Bounds on the charge gap of aniline in the extended Hubbard model

The molecule is C₆H₇N, with the SMILES Nc1ccccc1. Its seven heavy atoms, numbered in that order, have one π orbital each, and the seven bonds are 1–2–…–7 and 2–7. The Hamiltonian is H = −t Σ hᵢⱼ + Σ εᵢnᵢ + U Σ nᵢ↑nᵢ↓ + V Σ (nᵢ − zᵢ)(nⱼ − zⱼ), where hᵢⱼ = Σσ (c†ᵢσ cⱼσ + h.c.) hops along a bond. Here t = 1, U = 3 and V = 1 on the bonds, so energies are in units of t. The site energy εᵢ is −3 on nitrogen 1, and 0 elsewhere. The core charge zᵢ is 2 on atom 1, and 1 elsewhere.

E(N) is the lowest energy of this finite lattice model with N π electrons and any spin. We bound Δ = E(9) + E(7) − 2E(8), the model's ionization energy less its electron affinity.

Bounds are rounded outwards (lower ones down, upper ones up). Differences and percentages come from the printed numbers.

The Hückel levels are −3.3697, −1.8978, −1, −0.8513, 1, 1.0823 and 2.0365, so eight free electrons close a shell below a gap of 1.8513. Atom by atom, the frontier orbitals are (0.25, −0.53, −0.35, 0.23, 0.55, 0.23, −0.35) at −0.8513 and (0, 0, 0.50, −0.50, 0, 0.50, −0.50) at 1. The interaction alone is least for occupations such as 1111111, 1211111 and 1212111, with 7, 8 and 9 electrons.

energy | N = 7 | N = 8 | N = 9 | second difference
free electrons | −13.3863 | −14.2376 | −13.2376 | 1.8513
least interaction energy | 0 | 2 | 5 | 1
best determinant found (upper bounds) | −8.945 | −8.188 | −5.368 | 2.063
Lanczos vector (upper bounds) | −9.372 | −8.673 | −5.747 | 2.227

The Lanczos vectors have spins 1/2, 0 and 1/2. To prove Δ > 0, lower bounds on E(7) and E(9) must add up to more than 2×(−8.673) = −17.346. For each N we minimize ⟨H⟩ over moments for which ⟨A†B⟩ is a positive semidefinite matrix and ⟨A†(Σnᵢ − N)⟩ = 0, averaging over the symmetry (3↔7, 4↔6), and verify the dual solution in interval arithmetic. For N = 7 and 9 every multiplet has a member with total Sᶻ = ½, so that is fixed too. Rung 0 draws A and B from 1, cᵢσ, nᵢ, nᵢ↑nᵢ↓, cᵢ↑cᵢ↓ and the spins Sᵢ, and each later rung adds a family, all together with adjoints, spin-rotated images and i ↔ j.

rung | added | most moments | seconds | E(7) ≥ | E(8) ≥ | E(9) ≥ | Δ ≥ | Δ ≤
0 | – | 178 | 0.3 | −11.878 | −11.322 | −7.941 | −2.473 | 7.525
1 | nᵢ↓cᵢ↑ on the 7 atoms | 252 | 0.3 | −10.784 | −10.026 | −7.198 | −0.636 | 4.933
2 | c†c and cc on all 21 pairs (the D, Q and G conditions) | 1124 | 14 | −9.488 | −8.771 | −5.884 | 1.974 | 2.423
3 | Sᶻᵢcⱼ↑ + S⁻ᵢcⱼ↓ on the 7 bonds | 1276 | 17 | −9.487 | −8.770 | −5.884 | 1.975 | 2.421
4 | nᵢcⱼ↑ on the 7 bonds | 1556 | 18 | −9.473 | −8.763 | −5.871 | 2.002 | 2.407
5 | c†ⱼ↓cᵢ↑cᵢ↓ on the 7 bonds | 1932 | 24 | −9.457 | −8.745 | −5.840 | 2.049 | 2.371
6 | Sᶻᵢcₖ↑ + S⁻ᵢcₖ↓ on the 8 pairs i, k two bonds apart | 2506 | 45 | −9.447 | −8.732 | −5.832 | 2.067 | 2.345

Rung 2 is the first to prove Δ > 0. By the last, eight electrons are favoured over both 7 and 9 for every chemical potential between −8.673 + 9.447 = 0.774 and −5.832 + 8.673 = 2.841. From rung 2 on, the interaction provably widens the free gap of 1.8513. Rung 6 shows that the determinants' 2.063 is too low. The last brackets on the three energies are 0.075, 0.059 and 0.085 wide, which makes that on Δ 0.278 wide, or 12% of the trial states' |Δ|.

Rung 6 gives these bounds when it is told less about the sector.

rung 6 with | E(7) ≥ | E(8) ≥ | E(9) ≥ | Δ ≥ | Δ ≤
no condition on Sᶻ | −9.484 | −8.732 | −5.878 | 1.984 | 2.345
only ⟨Σnᵢ⟩ = N | −9.488 | −8.732 | −5.885 | 1.973 | 2.345

These are some of the last rung's uncertified moments, with the symmetry-averaged trial states' in brackets.

moment | N = 7 | N = 8 | N = 9
⟨n₁⟩ | 1.510 (1.509) | 1.884 (1.886) | 1.926 (1.921)
⟨n₂⟩ | 0.922 (0.912) | 0.993 (0.991) | 1.087 (1.023)
⟨n₃⟩ | 0.891 (0.893) | 1.045 (1.046) | 1.230 (1.266)
⟨n₄⟩ | 0.965 (0.971) | 0.999 (0.998) | 1.196 (1.225)
⟨n₅⟩ | 0.855 (0.852) | 1.036 (1.036) | 1.136 (1.074)
Σ⟨nᵢ↑nᵢ↓⟩ | 1.385 (1.421) | 2.039 (2.067) | 2.612 (2.657)

For other values of V rung 6 gives:

V | E(7) | E(8) | E(9) | Δ ≥ | trial Δ | Δ ≤
0 | [−8.577, −8.526] | [−7.792, −7.746] | [−5.131, −5.063] | 1.784 | 1.903 | 1.995
0.375 | [−8.843, −8.791] | [−8.096, −8.051] | [−5.348, −5.282] | 1.911 | 2.029 | 2.119
0.75 | [−9.176, −9.113] | [−8.454, −8.403] | [−5.618, −5.544] | 2.012 | 2.149 | 2.251
1.5 | [−10.178, −10.092] | [−9.415, −9.345] | [−6.352, −6.242] | 2.160 | 2.356 | 2.496
3 | [−16.910, −16.898] | [−14.438, −14.286] | [−9.228, −8.924] | 2.434 | 2.750 | 3.054